Ground-state energy in 7 dimensions of matter with the Gaussian core exp(−4r²)

Identical classical particles lie in 7 dimensions at mean density 1, with the pair energy v(r) = exp(−4r²). Bound e₀, the infimum of the energy per particle e over all periodic configurations, with any cell and any number of particles in it.

Bounds are rounded outwards (lower ones down, upper ones up). Gaps come from the printed bounds.

Write v = s + w with s ≥ 0 and ŵ ≥ 0. This Gaussian has v̂(0) = (π/4)^(7/2) = 0.4294, less than v(0) = 1, so take s = v and w = 0. Poisson summation gives
e = b + ½ Σ n s(r) + ½ Σ m ŵ(k),
where n is the mean number of partners at distance r, m ≥ 0 is the Bragg intensity at |k| > 0 (1 for each reciprocal vector of a lattice), and transforms use exp(−2πik·x). Both sums are nonnegative, as in Onsager's argument, so e₀ ≥ b = [ŵ(0) − w(0)]/2 = 0.

The lowest six of 8 crystals, with the nonzero sum taken over all shells and its tail bounded:
crystal | first two r (n) | ½ Σ n s | first two k (m) | e, at most
D₇⁺ | 1.323 (64), 1.414 (84) | 0.043371 | 1.323 (64), 1.414 (84) | 0.04338
E₇ | 1.346 (126), 1.903 (756) | 0.045122 | 1.287 (56), 1.486 (126) | 0.04513
E₇* | 1.287 (56), 1.486 (126) | 0.046421 | 1.346 (126), 1.903 (756) | 0.04643
D₇ | 1.281 (84), 1.811 (574) | 0.059882 | 1.104 (14), 1.461 (128) | 0.05989
D₇* | 1.104 (14), 1.461 (128) | 0.06850 | 1.281 (84), 1.811 (574) | 0.06850
A₇ | 1.219 (56), 1.724 (420) | 0.07486 | 1.085 (16), 1.421 (56) | 0.07486

The sums can't both be small. For any radial Schwartz function g, Σ n g(r) − Σ m ĝ(k) = ĝ(0) − g(0), so g ≤ s and ĝ ≥ −ŵ give Cohn and Kumar's bound e₀ ≥ b + [ĝ(0) − g(0)]/2. One shell, the same in r and k, satisfies this identity for every cubic in x = πr² times e⁻ˣ if 8x² − 66x + 99 = 0 and n = m = eˣ/((4/7)x − 1). The larger root is x = 6.279, so r = 1.4138 and n = 206.1. A cubic can thus gain at most (206.1/2)(0.0003372 + 0), which rounds up to 0.0348. With x = πr² and y = πk², the transform takes x, x², x³ times e⁻ˣ to 3.5 − y, 15.75 − 9y + y², 86.625 − 74.25y + 16.5y² − y³ times e⁻ʸ. So
g = (0.088 + 0.0136x + 0.00966x² − 0.00152x³) e⁻ˣ has
ĝ = (0.156075 + 0.01232y − 0.01542y² + 0.00152y³) e⁻ʸ.
Interval arithmetic proves both inequalities for this pair, which gains 0.0340375: e₀ ≥ 0.0340.

Optimized polynomials, verified in the same way. Gaps are relative to the upper bound. The shells (uncertified) are the first with a weight over 0.001 in the relaxed optimum, the cheapest n, m ≥ 0 that obey Poisson's formula to that degree. No configuration need have them.
degree | r (n) | k (m) | lower bound | gap | seconds
3 | 1.414 (206) | 1.414 (206) | 0.03474 | 20% | 0.03
7 | 1.374 (154), 2.037 (1574) | 1.374 (154), 2.037 (1574) | 0.04052 | 6.6% | 0.04
11 | 1.368 (147), 1.988 (1161) | 1.368 (147), 1.988 (1161) | 0.04139 | 4.6% | 0.05
19 | 1.366 (145), 1.972 (1041) | 1.366 (145), 1.972 (1041) | 0.04163 | 4.0% | 0.08
31 | 1.366 (145), 1.971 (1031) | 1.366 (145), 1.971 (1031) | 0.04165 | 4.0% | 0.2
So 0.04165 ≤ e₀ ≤ 0.04338.

On the D₇⁺ crystal, the slack n (s − g)/2 or m (ŵ + ĝ)/2 of the last g is shared as 32.0% at r = 1.323, 25.0% at r = 1.414, 1.6% at r = 1.936, 20.4% at k = 1.323, 17.2% at k = 1.414, 1.5% at k = 1.936 and 2.3% farther out.

With the g of degree 31, Σ n (s − g) is at most twice the gap of 0.00173 in any configuration at least as good as the best crystal here. For r ≤ 1.1, s − g ≥ 0.0027, so a particle averages at most 1.3 partners there, where an ideal gas has 9.2.